A Schur complement for hard-core bosons on a graph of five sites and seven bonds

The bonds ⟨ij⟩ are 1–2, 1–3, 1–4, 2–3, 2–4, 3–4, 4–5. N bosons, at most one to a site, have H = Σ [V nᵢnⱼ − t(bᵢ†bⱼ + bⱼ†bᵢ)]. Enclose the lowest eigenvalue E₀ for
  (a) N = 3; t = 1; V = −2 on 4–5, 6 on 1–2, 1–3, 2–3 and 1 elsewhere
  (b) N = 3; t = 1; V = −1
  (c) N = 3; t = 2 on 4–5 and 1 elsewhere; V = 8
  (d) N = 3; t = 2 on 4–5, 1 on 1–2, 1–3, 2–3 and 3 elsewhere; V = −4 on 4–5 and 6 elsewhere

Bounds, including intermediate ones, are rounded outwards (lower ones down, upper ones up). Percentages come from the rounded numbers as printed.

(a) No off-diagonal element is positive, so by Perron–Frobenius some ground state is nonnegative and has every symmetry. Up to the site permutations (1 2 3) and (1 2), the amplitudes (with their weights) are ψ₁ on 11100 (1), ψ₂ on 11010 (3), ψ₃ on 11001 (3), ψ₄ on 10011 (3). The weight w counts the configurations that share an amplitude. H is symmetric for the squared norm Σ wψ², and ⟨H⟩ = Σ wψ(Hψ)/Σ wψ². On the amplitudes, H acts as
  (Hψ)₁ = 18ψ₁ − 3ψ₂
  (Hψ)₂ = −ψ₁ + 6ψ₂ − ψ₃
  (Hψ)₃ = −ψ₂ + 4ψ₃ − 2ψ₄
  (Hψ)₄ = −2ψ₃ − 3ψ₄

Single out ψ₄, which has the lowest diagonal entry. Call its index a, and write Hₐₖ for the coefficient of ψₖ in (Hψ)ₐ. The block Q of the other amplitudes has no positive off-diagonal element. So for any positive vector u, it exceeds the diagonal matrix of the ratios dₖ = (Qu)ₖ/uₖ by a sum of squares. Eliminating those amplitudes then proves H ≥ E, if E is below every dₖ and Σₖ HₐₖHₖₐ/(dₖ − E) ≤ Hₐₐ − E. With u = (1, …, 1) the ratios are 15, 4, 3, and E = −3.61 passes:
  4/(3 + 3.61) ≤ 0.6052 ≤ −3 + 3.61 = 0.61.

With u = (1, 1, 2) the ratios are 15, 3, 7/2, and E = −3.57 passes:
  4/(7/2 + 3.57) ≤ 0.5658 ≤ −3 + 3.57 = 0.57.

For an upper bound, ψ = (0, 1, 6, 22) has Hψ = (−3, 0, −21, −78) and ⟨H⟩ = (−378 − 5148)/(3 + 108 + 1452) = −1842/521 ≤ −3.5355. Second-order perturbation theory, Hₐₐ − Σₖ HₐₖHₖₐ/(Hₖₖ − Hₐₐ), gives −3 − 4/7 ≈ −3.571, provably too low.

Hence −3.57 ≤ E₀ ≤ −3.5355, a gap of 1.4% of the trial energy's depth below the best unsymmetrized configuration (at −1). Numerically (uncertified) E₀ ≈ −3.5382, so the lower bound has 92% of the slack.

(b) Now
  (Hψ)₁ = −3ψ₁ − 3ψ₂
  (Hψ)₂ = −ψ₁ − 5ψ₂ − ψ₃
  (Hψ)₃ = −ψ₂ − 3ψ₃ − 2ψ₄
  (Hψ)₄ = −2ψ₃ − 4ψ₄

Single out ψ₂. With u = (1, …, 1) the ratios are −3, −5, −6, and E = −6.52 passes:
  3/(−3 + 6.52) + 1/(−5 + 6.52) ≤ 1.5102 ≤ −5 + 6.52 = 1.52.

With u = (28, 18, 15) the ratios are −3, −14/3, −32/5, and E = −6.44 passes:
  3/(−3 + 6.44) + 1/(−14/3 + 6.44) ≤ 1.4361 ≤ −5 + 6.44 = 1.44.

For an upper bound, ψ = (6, 7, 4, 3) has Hψ = (−39, −45, −25, −20) and ⟨H⟩ = (−234 − 945 − 300 − 180)/(36 + 147 + 48 + 27) = −553/86 ≤ −6.4302. Second-order perturbation theory gives −5 − 3/2 − 1/2 = −7, provably too low.

Hence −6.44 ≤ E₀ ≤ −6.4302, a gap of 0.29% of the trial energy's depth below the best unsymmetrized configuration (at −3). Numerically E₀ ≈ −6.43292, so the lower bound has 72% of the slack.

(c) Now
  (Hψ)₁ = 24ψ₁ − 3ψ₂
  (Hψ)₂ = −ψ₁ + 22ψ₂ − 2ψ₃
  (Hψ)₃ = −2ψ₂ + 6ψ₃ − 2ψ₄
  (Hψ)₄ = −2ψ₃ + 14ψ₄

Single out ψ₃. With u = (1, …, 1) the ratios are 21, 21, 14, and E = 5.28 passes:
  4/(21 − 5.28) + 4/(14 − 5.28) ≤ 0.7132 ≤ 6 − 5.28 = 0.72.

With u = (1, 2, 3) the ratios are 18, 43/2, 14, and E = 5.29 passes:
  4/(43/2 − 5.29) + 4/(14 − 5.29) ≤ 0.7061 ≤ 6 − 5.29 = 0.71.

For an upper bound, ψ = (0, 1, 9, 2) has Hψ = (−3, 4, 48, 10) and ⟨H⟩ = (12 + 1296 + 60)/(3 + 243 + 12) = 228/43 ≤ 5.3024. Second-order perturbation theory gives 6 − 1/4 − 1/2 = 5.25, provably too low.

Hence 5.29 ≤ E₀ ≤ 5.3024, a gap of 0.46% of the trial energy's depth below the best unsymmetrized configuration (at 8). Numerically E₀ ≈ 5.2985, so the lower bound has 69% of the slack.

(d) Now
  (Hψ)₁ = 18ψ₁ − 9ψ₂
  (Hψ)₂ = −3ψ₁ + 16ψ₂ − 2ψ₃
  (Hψ)₃ = −2ψ₂ + 4ψ₃ − 6ψ₄
  (Hψ)₄ = −6ψ₃

Single out ψ₄. With u = (1, …, 1) the ratios are 9, 11, 2, and E = −5.1 passes:
  36/(2 + 5.1) ≤ 5.0705 ≤ 5.1.

With u = (1, 1, 6) the ratios are 9, 1, 11/3, and E = −4.45 passes:
  36/(11/3 + 4.45) ≤ 4.4354 ≤ 4.45.

For an upper bound, ψ = (0, 1, 10, 14) has Hψ = (−9, −4, −46, −60) and ⟨H⟩ = (−12 − 1380 − 2520)/(3 + 300 + 588) = −1304/297 ≤ −4.3905. Second-order perturbation theory gives −9, provably too low.

Hence −4.45 ≤ E₀ ≤ −4.3905, a gap of 0.93% of the trial energy's depth below the best unsymmetrized configuration (at 2). Numerically E₀ ≈ −4.3966, so the lower bound has 90% of the slack.